Contact forces on a line: energy bounds for ABC with masses 4 : 1 : 3

Particles on a continuous line, at zero total momentum, have H = Σpᵢ²/2mᵢ − Σgᵢⱼ δ(xᵢ − xⱼ), with ħ = 1, masses m_A = 4, m_B = 1 and m_C = 3, and couplings g_AC = 4, g_BC = 1 and g_AB = 1, 2 or 5. Bound the bottom E of the spectrum of ABC, and test its stability.

Bounds given as decimals are rounded outwards (lower ones down, upper ones up), and decimal values of ε down. Percentages come from the printed numbers.

Pairs. If the kinetic energy is shared out as Σaᵢⱼpᵢⱼ², with pᵢⱼ conjugate to xᵢ − xⱼ, each attractive pair contributes at least −g²/4a. With μ the reduced mass, the naive a = 1/(4μ) drops the pairs' overall motion, and Hall and Post's a = (mᵢ + mⱼ)/(2μΣm) does not. Their optimized version also mixes spectators' momenta into each pᵢⱼ (particles are numbered alphabetically). Percentages are gaps to the best upper bound, relative to its size.
For g_AB = 1, the attractive pairs AB, AC and BC get a = (5/16, 7/48, 1/3) and E ≥ −4/5 − 192/7 − 3/4 ≥ −28.98 (90%), or a = (25/64, 49/192, 1/3) and E ≥ −16/25 − 768/49 − 3/4 ≥ −17.07 (12%). With p₁₂ = (p₁ − p₂)/2 + (62/131)p₃, p₁₃ = (p₁ − p₃)/2 + (1/16)p₂ and p₂₃ = (p₂ − p₃)/2 − (41/88)p₁, the shares can be a = (0.2859, 0.2911, 0.3036), rounded down, and E ≥ −15.44 (1.1%).
For g_AB = 2, the attractive pairs AB, AC and BC get a = (5/16, 7/48, 1/3) and E ≥ −16/5 − 192/7 − 3/4 ≥ −31.38 (83%), or a = (25/64, 49/192, 1/3) and E ≥ −64/25 − 768/49 − 3/4 ≥ −18.99 (11%). With p₁₂ = (p₁ − p₂)/2 + (38/85)p₃, p₁₃ = (p₁ − p₃)/2 + (1/11)p₂ and p₂₃ = (p₂ − p₃)/2 − (37/87)p₁, the shares can be a = (0.3977, 0.2893, 0.2088), rounded down, and E ≥ −17.54 (2.5%).
For g_AB = 5, the attractive pairs AB, AC and BC get a = (5/16, 7/48, 1/3) and E ≥ −20 − 192/7 − 3/4 = −1349/28 (78%), or a = (25/64, 49/192, 1/3) and E ≥ −16 − 768/49 − 3/4 ≥ −32.43 (20%). With p₁₂ = (p₁ − p₂)/2 + (31/82)p₃, p₁₃ = (p₁ − p₃)/2 + (7/34)p₂ and p₂₃ = (p₂ − p₃)/2 − (1/4)p₁, the shares can be a = (0.5360, 0.2764, 0.1156), rounded down, and E ≥ −28.30 (4.7%).

Orderings. Cut space into the orderings of the particles, and split each contact's g into shares y and y′ for the two orderings that meet there. In one ordering, give the particles numbers u that step up by y from left to right. Completing the squares |∂ᵢΨ + 2mᵢuᵢΨ|², with Σmu shifted to 0, absorbs those shares and leaves the energy ε = −2[Σmu² − (Σmu)²/Σm], so E ≥ min ε. One choice is y = g/2. Another is Barta's, 2mᵢuᵢ = −∂ᵢ ln ψ for ψ = exp(−Σκᵢⱼ|xᵢ − xⱼ|) with κ = μg, and then ε is ψ's local energy. Mirror images are counted together.
For g_AB = 1, κ = 4/5 (AB), 48/7 (AC) and 3/4 (BC).
ordering | ε for y = g/2 | 2mu from ψ | its ε
ABC | −55/16 | −268/35, 1/20, 213/28 | −679/40
ACB | −295/16 | −268/35, 171/28, 31/20 | −14.75
BAC | −271/16 | −31/20, −212/35, 213/28 | −15.44
Halving is limited by ACB, where u = (0, 2, 5/2) and E ≥ −2[73/4 − (17/2)²/8] = −295/16 (21%). Barta's choice is limited by ABC, and gives E ≥ −679/40 (11%).
For g_AB = 2, κ = 8/5 (AB), 48/7 (AC) and 3/4 (BC).
ordering | ε for y = g/2 | 2mu from ψ | its ε
ABC | −127/16 | −296/35, 17/20, 213/28 | −1061/56
ACB | −295/16 | −296/35, 171/28, 47/20 | −17.92
BAC | −79/4 | −47/20, −184/35, 213/28 | −15.87
Halving is limited by BAC, where u = (0, 1, 3) and E ≥ −2[31 − 13²/8] = −79/4 (15%). Barta's choice is limited by ABC, and gives E ≥ −1061/56 (11%).
For g_AB = 5, κ = 4 (AB), 48/7 (AC) and 3/4 (BC).
ordering | ε for y = g/2 | 2mu from ψ | its ε
ABC | −535/16 | −76/7, 13/4, 213/28 | −1661/56
ACB | −295/16 | −76/7, 171/28, 19/4 | −1805/56
BAC | −535/16 | −19/4, −20/7, 213/28 | −1229/56
Halving is limited by ABC, where u = (0, 5/2, 3) and E ≥ −2[133/4 − (23/2)²/8] = −535/16 (24%). Barta's choice is limited by ACB, and gives E ≥ −1805/56 (19%).

Best shares. Maximizing min ε, with y + y′ ≥ g at each contact, is a convex problem, whose solution is rounded here. The last column compares its multipliers with the orderings' probabilities in the best one-term trial state, each rounded so that they add up to 1. For g_AB = 1:
ordering | y | ε | probability
ABC | 0.926, 1.185 | −15.28 | 0.102 / 0.095
ACB | 1.997, −0.185 | −15.28 | 0.442 / 0.450
BAC | 0.074, 2.003 | −15.28 | 0.456 / 0.455
So E ≥ −15.28, and with six decimals in y, E ≥ −15.2755 (0.026%, 0.05 s).
For g_AB = 2:
ordering | y | ε | probability
ABC | 1.413, 0.797 | −17.13 | 0.138 / 0.130
ACB | 2.015, 0.203 | −17.14 | 0.421 / 0.419
BAC | 0.587, 1.985 | −17.13 | 0.441 / 0.451
So E ≥ −17.14, and with six decimals in y, E ≥ −17.1284 (0.052%, 0.01 s).
For g_AB = 5:
ordering | y | ε | probability
ABC | 2.79, −0.255 | −27.12 | 0.214 / 0.206
ACB | 2.174, 1.255 | −27.12 | 0.362 / 0.332
BAC | 2.21, 1.826 | −27.11 | 0.424 / 0.462
So E ≥ −27.12, and with six decimals in y, E ≥ −27.111 (0.31%, 0.01 s).

Upper bounds. The state exp(−Σ c × gap between neighbours) is continuous if each rate c depends only on the two groups that the gap separates, and an ordering then has weight Π1/c, as does its mirror image.
For g_AB = 1, ψ has c = 268/35 (A|BC), 31/20 (B|AC) and 213/28 (C|AB), and the weighted mean of its unrounded ε gives E ≤ −15.26. Rates (7.7, 1.6, 7.6) give −15.2682, and a sum of six such terms gives −15.2715 (0.4 s).
For g_AB = 2, ψ has c = 296/35 (A|BC), 47/20 (B|AC) and 213/28 (C|AB), and the weighted mean of its unrounded ε gives E ≤ −17.10. Rates (8.3, 2.4, 7.7) give −17.1132, and a sum of six such terms gives −17.1195 (0.3 s).
For g_AB = 5, ψ has c = 76/7 (A|BC), 19/4 (B|AC) and 213/28 (C|AB), and the weighted mean of its ε gives E ≤ −26.89. Rates (11, 4.9, 7.9) give −26.925, and a sum of six such terms gives −27.028 (1.4 s).

Result. The same method bounds the fragments, whose energies are the break-up thresholds. For g_AB = 1, −15.2755 ≤ E ≤ −15.2715. The thresholds obey E(AC) ≥ −96/7, E(AB) ≥ −2/5 and E(BC) ≥ −3/8, so ABC is stable by at least 1.5. For g_AB = 2, −17.1284 ≤ E ≤ −17.1195. The thresholds obey E(AC) ≥ −96/7, E(AB) ≥ −8/5 and E(BC) ≥ −3/8, so ABC is stable by at least 3.4. For g_AB = 5, −27.111 ≤ E ≤ −27.028. The thresholds obey E(AC) ≥ −96/7, E(AB) ≥ −10 and E(BC) ≥ −3/8, so ABC is stable by at least 13.